Density-matrix conditions for an 11-site piece of the triangular lattice in the Hubbard model

The sites, with one orbital each, lie on a triangular grid:

   1
 2   3   4       5
       6   7   8   9
        10  11

The 17 nearest-neighbour bonds are 1–2–3–4, 6–7–8–9, 10–11, 1–3, 3–6, 4–6, 4–7, 5–8, 5–9, 6–10, 7–10, 7–11 and 8–11. The Hamiltonian is H = −t Σ hᵢⱼ + U Σ nᵢ↑nᵢ↓, where hᵢⱼ = Σσ (c†ᵢσ cⱼσ + h.c.) hops along a bond. Here t = −1 and U = 8, so energies are in units of |t|.

We bound E₀, the lowest energy of this finite lattice model with 11 electrons and any spin, by minimizing ⟨H⟩ under conditions that every two-electron density matrix obeys. The dual solutions are verified in interval arithmetic.

Bounds are rounded outwards (lower ones down, upper ones up). Gaps, gains and their percentages come from the printed numbers.

The one-electron levels are −2.057, −1.897, −1.247, −1 (three times), −0.186, 0.765, 1.726, 2.383 and 3.513, so 11 free electrons leave an open shell, with five in the three orbitals at −1. The best determinant found gives E₀ ≤ −2.973 and a Lanczos vector of spin 1/2 over 213,444 determinants gives E₀ ≤ −4.032, a correlation energy of 1.059.

Averaged over spin rotations and the four permutations of the sites that preserve H, the one- and two-electron density matrices have 2023 distinct entries, which fix ⟨H⟩ and are tied by ⟨Σnᵢ⟩ = 11 and ⟨c†c(Σnᵢ − 11)⟩ = 0. Condition D asks for ⟨A†A⟩ ≥ 0 for every combination A of products cc, which gives blocks of 66 singlet and 55 triplet pairs. Alone, it lets all 55 electron pairs take the ground state of two electrons with the one-body terms divided by 10. That energy is at least −0.3671 for a singlet and −0.3954 for a triplet, so E₀ ≥ 55×(−0.3954) = −21.7470. This puts 5.50 electrons in one orbital.

Q does the same for c†c†, and G for c†c less a constant, with 121 charge and 121 spin operators. T1 and T2 ask for ⟨A†A + AA†⟩ ≥ 0 with A made of ccc or of c†cc, in which three-electron terms cancel. Here their terms lie on at most two sites or on one of the 27 connected triples. Symmetry splits the blocks further.

conditions | largest block | seconds | E₀ ≥ | gap/correlation energy
DQ | 47 | 3.0 | −8.829 | 453%
DG | 83 | 5.9 | −5.531 | 142%
DQG | 83 | 4.8 | −5.347 | 124%
DQG + T1 | 118 | 6.4 | −4.777 | 70%
DQG + T2 terms within a bond | 93 | 4.8 | −5.180 | 108%
DQG + T2 terms on any two sites | 231 | 7.9 | −4.745 | 67%
DQG + T1 + T2 | 363 | 22 | −4.446 | 39%
DQG at Sᶻ = ½, without the spin average | 165 | 87 | −5.256 | 116%

The optima found violate the missing conditions by these lowest eigenvalues, for A with a unit vector of coefficients over distinct products of spin orbitals.

optimum | Q (singlet, triplet) | G (charge, spin) | T1 (spin ½, 3/2) | T2 (spin ½, 3/2)
D | −4.5, −1.8 | −25, −6.4 | −4.0, −1.6 | −20, −4.9
DQ | imposed | −0.79, −0.96 | −0.18, −0.11 | −0.99, −1.0
DG | −0.16, −0.014 | imposed | −0.17, −0.029 | −0.23, −0.11
DQG | imposed | imposed | −0.10, −0.057 | −0.14, −0.093
DQG + T1 | imposed | imposed | imposed | −0.068, −0.060

A most violated T2 operator at the DQG optimum has 1%, 72% and 27% of its weight on one, two and three sites. Of the 0.901 that T1 and T2 gain together, T1 alone brings 63% and T2 within bonds 19%. Taking one block out of DQG lowers its unrounded bound by 0.502 for G's spin block, 0.208 for D's singlets, 0.183 for Q's singlets, 0.132 for G's charge block and 0.002 for D's triplets, and by under 0.001 for Q's triplets. Some of the uncertified optimal moments compare with the symmetry-averaged trial state's as follows.

moment | DQ | DQG | all five | trial state
⟨n₁⟩ | 1.006 | 1.001 | 1.006 | 1.011
⟨n₃⟩ | 1.002 | 1.002 | 1.002 | 0.994
⟨n₄⟩ | 0.992 | 0.994 | 0.990 | 0.985
⟨n₅⟩ | 1.007 | 1.002 | 1.006 | 1.011
⟨n₆⟩ | 0.995 | 0.999 | 0.992 | 0.991
⟨n₁↑n₁↓⟩ | 0.029 | 0.037 | 0.039 | 0.040
⟨n₃↑n₃↓⟩ | 0.037 | 0.050 | 0.057 | 0.040
⟨n₄↑n₄↓⟩ | 0.031 | 0.043 | 0.043 | 0.030
⟨n₅↑n₅↓⟩ | 0.030 | 0.038 | 0.039 | 0.040
⟨n₆↑n₆↓⟩ | 0.035 | 0.052 | 0.050 | 0.042
⟨h₁₂⟩ | −1.088 | −0.693 | −0.718 | −0.898
⟨h₁₃⟩ | −0.585 | −0.500 | −0.398 | −0.248
⟨h₃₄⟩ | −0.763 | −0.583 | −0.601 | −0.380
⟨h₃₆⟩ | −0.601 | −0.545 | −0.558 | −0.645
⟨h₄₆⟩ | −0.556 | −0.458 | −0.303 | −0.181
⟨S₁·S₂⟩ | −1.431 | −0.435 | −0.464 | −0.686
⟨S₁·S₃⟩ | −0.529 | −0.195 | −0.113 | −0.002
⟨S₃·S₄⟩ | −0.618 | −0.243 | −0.318 | −0.195
⟨S₃·S₆⟩ | −0.375 | −0.205 | −0.262 | −0.451
natural occupation 5 | 1.550 | 1.347 | 1.332 | 1.274
natural occupation 6 | 1.335 | 1.223 | 1.191 | 1.053
natural occupation 7 | 0.470 | 0.798 | 0.787 | 0.798

As the electron number N varies, the first three rungs give these lower bounds.

N | best determinant | trial spin | E₀ ≤ | DQ | DG | DQG | last gap/correlation energy
7 | −8.386 | 3/2 | −8.799 | −10.234 | −9.394 | −9.318 | 126%
8 | −7.749 | 0 | −8.522 | −10.794 | −9.579 | −9.421 | 116%
9 | −6.404 | 1/2 | −7.646 | −11.056 | −9.215 | −9.007 | 110%
10 | −4.837 | 0 | −6.063 | −10.719 | −8.055 | −7.873 | 148%
11 | −2.973 | 1/2 | −4.032 | −8.829 | −5.531 | −5.347 | 124%
12 | 2.882 | 0 | 1.076 | −4.125 | −1.448 | −0.663 | 96%
13 | 9.128 | 1/2 | 6.730 | 2.114 | 3.488 | 5.371 | 57%